Magnetization steps of spins 1/2 on a pair of 5-rings joined by one bond

All 10 sites have spin s = 1/2. H = Σ J Sᵢ·Sⱼ over 11 bonds:
J = 1 on 1–2, 1–5, 1–6, 2–3, 3–4, 4–5, 6–7, 6–10, 7–8, 8–9, 9–10
Bound the lowest energy E(S) of each total spin. With M the total Sᶻ, which M are provably the ground state's in H − hM?

Bounds on E(S) are rounded outwards (lower ones down, upper ones up), and the largest ε is rounded up. Gaps, steps and percentages come from the printed numbers.

The polarized state has E(5) = 11×0.25 = 2.75. A magnon Σ uᵢS⁻ᵢ lowers this by ε if εuᵢ = Σⱼ J sⱼ(uᵢ − uⱼ). Here Σⱼ J sⱼ is 1.5 on {1,6} and 1 on {2,3,4,5,7,8,9,10}, which leads to ε(ε − 1)(ε² − (5/2)ε + 1/4)(ε² − (5/2)ε + 5/4)³ = 0. The largest ε is the top root of ε² − (5/2)ε + 1/4, just under 2.3957. Magnons are bosons whose hard cores and SᶻSᶻ repulsion (J > 0) only raise the energy, so E(5 − k) ≥ 2.75 − 2.3957k, and ε is the saturation field.

For S = 2, split H − 2M into solvable pieces, whose minima add up to a lower bound. S(A) sums the spins on the sites A, and a ⊗ b → c gives the sizes of two spins and of their sum. M′ is a piece's own M:
  0.4 S₁·S₂ − 0.4M′ is least at 1/2 ⊗ 1/2 → 0: 0.4×(−0.75) − 0.4×0 = −0.3; likewise S₁·S₅, S₆·S₇ and S₆·S₁₀
  0.6 S₁·S₆ − 0.6M′ is least at 1/2 ⊗ 1/2 → 0: 0.6×(−0.75) − 0.6×0 = −0.45
  S₂·S₃ − M′ is least at 1/2 ⊗ 1/2 → 0: −0.75 − 1×0 = −0.75; likewise S₄·S₅, S₇·S₈ and S₉·S₁₀
  S₃·S₄ − M′ is least at 1/2 ⊗ 1/2 → 0: −0.75 − 1×0 = −0.75; likewise S₈·S₉
  0.4 S₁·S(2,5) − 0.6M′ is least at 1/2 ⊗ 1 → 1/2: 0.4×(−1) − 0.6×(1/2) = −0.7; likewise S₆·S(7,10)
  0.2 S₁·S(2,5,6) is least at 1/2 ⊗ 3/2 → 1: 0.2×(−1.25) = −0.25; likewise S₆·S(1,7,10)
Bonds in several pieces get their full J: 2×0.4 + 0.2 = 1 on 1–2; 0.6 + 2×0.2 = 1 on 1–6 (and bonds equivalent by symmetry). The pieces' fields total 2×0.6 + 2×0.4 = 2 on 1, 6; 1 + 0.6 + 0.4 = 2 on 2, 5, 7, 10; 2×1 = 2 on 3, 4, 8, 9. The sum is −4×0.3 − 0.45 − 4×0.75 − 2×0.75 − 2×0.7 − 2×0.25 = −8.05, so at M = S, E(S) ≥ −8.05 + 2S.

A moment bound minimizes ⟨H⟩ requiring only ⟨O†O⟩ ≥ 0 for spin polynomials O of a given degree (at degree 3, scalars and vectors on connected sites), and that S² acts as S(S+1) in the moments used. From degree 2 it also uses two facts about a sector's lowest state: ⟨[H, Sᵢ·Sⱼ×Sₖ]⟩ = 0, and ⟨[O, [H, O]]⟩ ≥ 0 for O = Σ c Sᵢ·Sⱼ. At S = 2 the sizes are 12 (<0.1 s), 121 (<0.1 s) and 196 (0.1 s) moments. Certified bounds on E(S), with the pieces retuned for each S:
S | multiplets | magnons ≥ | pieces ≥ | degree 1 ≥ | degree 2 ≥ | degree 3 ≥ | trial ≤
4 | 9 | 0.354 | 0.250 | −3.029 | 0.354 | 0.354 | 0.355
3 | 35 | −2.042 | −2.050 | −4.569 | −1.464 | −1.384 | −1.335
2 | 75 | −4.438 | −4.050 | −5.708 | −3.054 | −2.956 | −2.941
1 | 90 | −6.833 | −5.250 | −6.453 | −4.002 | −3.950 | −3.941
0 | 42 | −9.229 | −5.250 | −6.818 | −4.268 | −4.260 | −4.259

Relative to the spectrum's width, about 2.75 + 4.259 = 7.009, the worst gaps to the trial energies are 71% for magnons (at S = 0), 19% for pieces (at S = 1), 48% for degree 1 (at S = 4), 1.8% for degree 2 (at S = 3) and 0.70% for degree 3 (at S = 3).

M = S is lowest wherever its trial energy − hS is below the lower bound − hS′ of every other spin S′. That proves these steps below saturation:
  M = 0 between h = 0 and −3.95 + 4.259 = 0.309
  M = 1 between h = −3.941 + 4.26 = 0.319 and −2.956 + 3.941 = 0.985
  M = 2 between h = −2.941 + 3.95 = 1.009 and −1.384 + 2.941 = 1.557
  M = 3 between h = −1.335 + 2.956 = 1.621 and 0.354 + 1.335 = 1.689
  M = 4 between h = 0.355 + 1.384 = 1.739 and 2.75 − 0.355 = 2.395
The widest of these, at 1/5 of the full M, spans 28% of the saturation field.